The spin of five strongly repelling electrons on a seven-dot piece of the triangular lattice

The dots, with one orbital each, lie on a triangular grid:

 1   2   3   4
   5       6   7

The nine nearest-neighbour bonds are 1–2–3–4, 6–7, 1–5, 2–5, 3–6, 4–6 and 4–7. The Hamiltonian is H = −t Σ hᵢⱼ + U Σ nᵢ↑nᵢ↓, where hᵢⱼ = Σσ (c†ᵢσ cⱼσ + h.c.) hops along a bond. Here t = 1, so energies are in units of t.

This finite Hubbard model holds five electrons, and E(S) is its lowest energy with total spin S. Which spin does the ground state have at large U, and from which U on can that be proved?

Each U that suffices for the proof is rounded up, as are bounds marked ≤. Ratios come from the printed numbers.

The one-electron levels are −2.7093, −2, −0.1939, 1 (three times) and 1.9032. The fully polarized state fills the lowest five, for an energy of −2.9032 at any U. Let T be the hopping, P project on states with no doubly occupied dot, and Q = 1 − P. At U = ∞ only PTP is left.

S | multiplets in P | in Q | lowest of T | lowest of PTP
1/2 | 105 | 385 | −9.6125 | −4.5024
3/2 | 84 | 140 | −6.6125 | −3.9342
5/2 | 21 | 0 | −2.9032 | −2.9032

The doublet wins at U = ∞, and since that state feels no repulsion, its energy E* ≈ −4.5024 is an upper bound at every U. For another spin, let γ be the height of PTP above E*, and κ the depth of T below E*, so that Q(H − E*)Q ≥ U − κ. With B = QTP, the Schur complement shows that this spin lies above E* once U > κ + ‖B(PTP − E*)⁻¹B†‖, and more crudely once U > κ + ‖B‖²/γ. For S = 3/2 the crude value is about 2.1101 + 12.06/0.5682. Keeping all of QHQ gives the exact U at which the spin passes E*. Each value is rounded up and verified (0.05 s in all), and covers every larger U. S = 5/2 has no states in Q, and stays above E*.

S | κ | γ | ‖B‖² | U that suffices: crude | with the resolvent | with all of QHQ
3/2 | 2.1101 | 0.5682 | 12.06 | 23.4 | 20.7 | 15.9

So the ground state is a doublet for every U ≥ 15.9. The crude test asks for 1.47 times that, and the resolvent for 1.30 times. The doublet's own energy is lower at finite U, and an upper bound found at one U holds for all smaller U. Using it in place of E* extends the proof a step at a time.

from U | E(1/2) ≤ | first other spin to reach it | proved down to U
15.9 | −5.5799 | 3/2 | 3.17
3.17 | −7.6816 | none | 0

Together these prove S = 1/2 for all U ≥ 0. Uncertified values of E(S) − E*, for the spins that depend on U, are:

U | S = 1/2 | S = 3/2
0.5 | −4.716 | −1.892
1 | −4.358 | −1.698
2 | −3.747 | −1.373
5 | −2.532 | −0.744
10 | −1.579 | −0.256
20 | −0.880 | 0.105
50 | −0.373 | 0.371

Other electron numbers N < 7 go the same way. Near ties at U = ∞ are left undecided.

N | E* | other S | κ | γ | ‖B‖² | U with the resolvent | with all of QHQ
2 | −4.7420 (S = 0) | 1 | −0.0327 | 0.0327 | 0.00 | 0 | 0
3 | −5.5932 (S = 1/2) | 3/2 | −0.6900 | 0.6900 | 0.00 | 0 | 0
4 | −5.6071 (S = 0) | 1 | 2.0054 | 0.6695 | 12.15 | 18.2 | 13.4
4 | the same | 2 | −1.7039 | 1.7039 | 0.00 | 0 | 0
6 | −2.517 (S = 0 or 1, within 0.01) | – | – | – | – | – | –